⁹⁷Ag in the f5/2–p3/2–p1/2–g9/2 shell model with a Gaussian force

⁹⁷Ag is modelled as 19 protons outside an inert ⁷⁸Ni core, in the finite basis of the orbits 0f5/2, 1p3/2, 1p1/2 and 0g9/2 at ε = 0, 1.1, 2.5 and 4 MeV. They interact only through the force v exp(−r₁₂²/(0.8 b)²), for oscillator orbitals of length b, with v = −32 MeV in spin singlets and 16 MeV in triplets. Bound the ground-state energy E, the lowest of 163 levels.

Bounds are rounded outwards (lower ones down, upper ones up). Gaps come from the printed numbers, and each set of other percentages is rounded to sum to 100%, counting any unlisted rest.

Some diagonal elements of the interaction V, in MeV:
p3/2–p3/2, J = 0, 2: −1.16, −0.17
p3/2–p1/2, J = 1, 2: 0.29, −0.64
p3/2–g9/2, J = 3…6: −0.49, 0.09, −0.15, 0.20
p1/2–p1/2, J = 0: −0.43
p1/2–g9/2, J = 4, 5: 0.19, −0.25
g9/2–g9/2, J = 0, 2, 4, 6, 8: −1.01, −0.24, −0.09, −0.03, 0.01
Between J = 0 pairs in f5/2, p3/2, p1/2, g9/2, V ≈ [−0.78, −0.50, −0.29, −1.40; −0.50, −1.16, −1.03, −0.56; −0.29, −1.03, −0.43, −0.47; −1.40, −0.56, −0.47, −1.01].

Average over all determinants of (f5/2)⁶ (p3/2)⁴ (p1/2)² (g9/2)⁷. Pair counts times means of the unrounded V are 15·(−0.1214) for f5/2–f5/2, 24·(−0.0356) for f5/2–p3/2, 12·(−0.0259) for f5/2–p1/2, 42·(−0.1058) for f5/2–g9/2, 6·(−0.3361) for p3/2–p3/2, 8·(−0.2889) for p3/2–p1/2, 28·(−0.0428) for p3/2–g9/2, 1·(−0.4305) for p1/2–p1/2, 14·(−0.0510) for p1/2–g9/2 and 21·(−0.0705) for g9/2–g9/2. With Σε = 37.4, this centroid gives E ≤ 21.82.

H is the sum over 171 pairs of V + (ε₁ + ε₂)/18, whose lowest eigenvalues are at least −2.834 (J = 0⁺), −1.276 (J = 2⁺), −0.966 (J = 0⁺) and −0.653 (J = 7⁻). So E ≥ 171·(−2.834) ≥ −484.62. By Sasaki's bound one pair state holds at most (19 − 1)/2 = 9 pairs, so filling the multiplets gives E ≥ 9·(−2.834) + 45·(−1.276) + 9·(−0.966) + 108·(−0.653) ≥ −162.15.

Minimizing ⟨H⟩ over two-body density matrices that obey necessary conditions gives a lower bound. Coupled to good angular momentum, the matrix has 65 entries. D, Q and G require ⟨O†O⟩ ≥ 0 for O = aa, a†a† and a†a, and T1 and T2 require ⟨O†O + OO†⟩ ≥ 0 for a†a†a† and a†a†a, in blocks labelled by the rank and parity of O. Where a row's optimum clearly violates a block not yet imposed, one is named.
conditions | blocks, largest size | E ≥ | gap | violated eigenvalue | time
D | 13, 6 | −484.52 | 16623% | G(1⁺): −22 | 30 ms
DQ | 26, 6 | 17.01 | 125% | G(1⁺): −0.25 | 50 ms
DG | 29, 9 | 19.67 | 38% | Q(2⁺): −0.084 | 70 ms
DQG | 42, 9 | 20.08 | 24% | T2(3/2⁺): −0.0020 | 90 ms
+T1 | 63, 16 | 20.08 | 24% | T2(3/2⁺): −0.0020 | 0.2 s
+T2 | 88, 50 | 20.09 | 24% | – | 1 s
From above, Hartree–Fock (0.3 s) gives 21.55 and diagonalization in the better parity sector (76 states, 60 ms) gives 20.82. So 20.09 ≤ E ≤ 20.82 MeV, with the lower bound from the +T2 row, whose own certificate isn't printed. Gaps to that upper bound are shares of 3.04 MeV, the depth of V's lowest eigenvalue.

In the trial state, the DQG certificate's squares make up its gap of 0.74 MeV (G 99%, Q 1%). Of its 16 G blocks, these matter most. Listed, from unrounded values, are the lowest eigenvalue at the DQ optimum, the MeV lost if the block is dropped, its squares' value in the trial state, and the main transitions in its leading square.
block | eigenvalue | loss | value | transitions
(1⁺) | −0.25 | 0.040 | 0.22 | 30% f5/2→f5/2, 24% f5/2→p3/2, 18% p3/2→p3/2
(2⁻) | −0.08 | 0.033 | 0.05 | 96% g9/2→f5/2, 4% f5/2→g9/2
(3⁺) | −0.25 | 0.012 | 0.17 | 36% f5/2→f5/2, 26% p1/2→f5/2, 16% f5/2→p1/2
(4⁻) | −0.12 | 0.0067 | 0.03 | 34% g9/2→p1/2, 33% g9/2→f5/2, 29% g9/2→p3/2

The orbits' occupations (uncertified), and the number of pairs in the fullest J = 0 state, with I the total spin:
optimum | f5/2 | p3/2 | p1/2 | g9/2 | pairs | ⟨I²⟩
DQ | 5.77 | 3.87 | 1.87 | 7.50 | 3.58 | −64.6
DQG | 5.93 | 3.97 | 1.96 | 7.14 | 1.83 | 0.0
+T1 | 5.93 | 3.97 | 1.96 | 7.14 | 1.83 | 0.0
+T2 | 5.93 | 3.97 | 1.96 | 7.14 | 1.83 | 0.02
Hartree–Fock | 6.00 | 4.00 | 2.00 | 7.00 | 1.00 | 23.7
diagonalization | 5.96 | 3.98 | 1.98 | 7.09 | 1.30 | 24.8
The +T2 optimum is still no state, as an odd number of nucleons has ⟨I²⟩ ≥ 3/4.

The lowest level of each of these spins, with the same H, has these two lower bounds and upper bound:
I | DQG | +T2 | E ≤
1/2 | 20.09 | 20.10 | 22.85
3/2 | 20.11 | 20.14 | 21.78
5/2 | 20.16 | 20.21 | 21.67
7/2 | 20.22 | 20.32 | 21.53
9/2 | 20.31 | 20.45 | 20.82
11/2 | 20.43 | 20.62 | 21.75
13/2 | 20.61 | 20.82 | 21.73
These figures can't order I = 1/2, 3/2, 5/2, 7/2, 11/2 or 13/2 against I = 9/2.